Slowest relaxation of a stirred mixture of 2 species

N particles react by
2A ⇌ A + B, k = 3 forward, 2 back
2A ⇌ 2B, k = 9 forward, 4 back
at rates k·nn′/N, or k·n(n − 1)/N for like reactants. Bound the master equation's least nonzero decay rate Δ, over all compositions, as N → ∞.

All bounds are rounded outwards (lower ones down, upper ones up). The percentage width comes from the printed bounds.

Write dp/dt = −Hp/N. Detailed balance holds at A:B = 2:3, so H is similar to a sum of positive terms hᵢⱼ, one for each pair of particles. Two particles: H = [[24,−2,−8], [−6,2,0], [−18,0,8]] on AA,AB,BB. So a pair term has norm at most 30.748.

Upper bounds. The fractions obey a′ = −21a² + 2ab + 8b², b′ = 21a² − 2ab − 8b². Near an equilibrium, linear observables are eigenfunctions up to an error of order 1/√N, so each nonzero eigenvalue x of the linearized dynamics is at least Δ. Its matrix is minus the Jacobian. For example, by composition A:B,
2:3 has [[78,−52], [−78,52]]/5, x(x − 26) = 0, so Δ ≤ 26.

Lower bounds. H² sums products of pair terms that coincide (≥ 0), share one particle (T) or are disjoint (R ≥ 0). If T + tR ≥ κH for n particles and some fixed t, averaging over the n-subsets of N particles gives T + tR(n − 3)/(N − 3) ≥ κH(N − 2)/(n − 2). For large N the left side is at most H², so Δ ≥ κ/(n − 2). For n = 3, κ is the least generalized eigenvalue away from the zero mode. On the class of connected states on which H acts:
AAA,AAB,ABB,BBB: H = [[72,−4,−8,0], [−18,28,−4,−24], [−54,−6,12,0], [0,−18,0,24]], T = [[3492,−248,−400,96], [−1116,548,40,−480], [−2700,60,360,0], [324,−360,0,384]], κ³ − 73κ² + 1286κ − 5480 = 0, κ = 6.353
So Δ ≥ 6.35.
For n = 4, t = 1, κ is the least generalized eigenvalue away from the zero mode. On the class of connected states on which H acts:
AAAA,AAAB,AABB,ABBB,BBBB: H = [[144,−6,−8,0,0], [−36,78,−8,−24,0], [−108,−18,40,−6,−48], [0,−54,−6,30,0], [0,0,−18,0,48]], T + R = [[17424,−1032,−1168,192,384], [−6192,5496,−352,−1776,384], [−15768,−792,2504,24,−2688], [2592,−3996,24,1560,0], [1944,324,−1008,0,1920]], κ = 16.03
So Δ ≥ 8.01.

Lower bounds on Δ as n grows. Knabe's version uses only the n-particle gap ε and the pair term's norm, and the other columns are κ/(n − 2):
n | largest matrix | gap ε of H ≥ | Knabe (ε − 30.748)/(n − 2) | t = 0 | t = 1 | t = 100 | seconds
3 | 4 | 9.671 | none | 6.35 | 6.35 | 6.35 | 0.01
4 | 5 | 19.32 | none | 6.39 | 8.01 | 25.87 | 0.01
5 | 6 | 32.21 | 0.487 | 6.41 | 9.64 | 25.954 | 0.01
7 | 8 | 67.65 | 7.3804 | 6.42 | 12.8 | 25.978 | 0.01
10 | 11 | 144.9 | 14.269 | 6.43 | 17.7 | 25.987 | 0.01
15 | 16 | 338.3 | 23.6 | 6.43 | 25.31 | 25.9930 | 0.01
25 | 26 | 619.4 | 25.5 | 6.44 | 25.62 | 25.9962 | 0.01

So 25.9962 ≤ Δ ≤ 26, a width of 0.015% of the upper bound. A worst state (uncertified) at n = 25, t = 100 has mean composition 41:59%, against 40:60% for the best equilibrium above.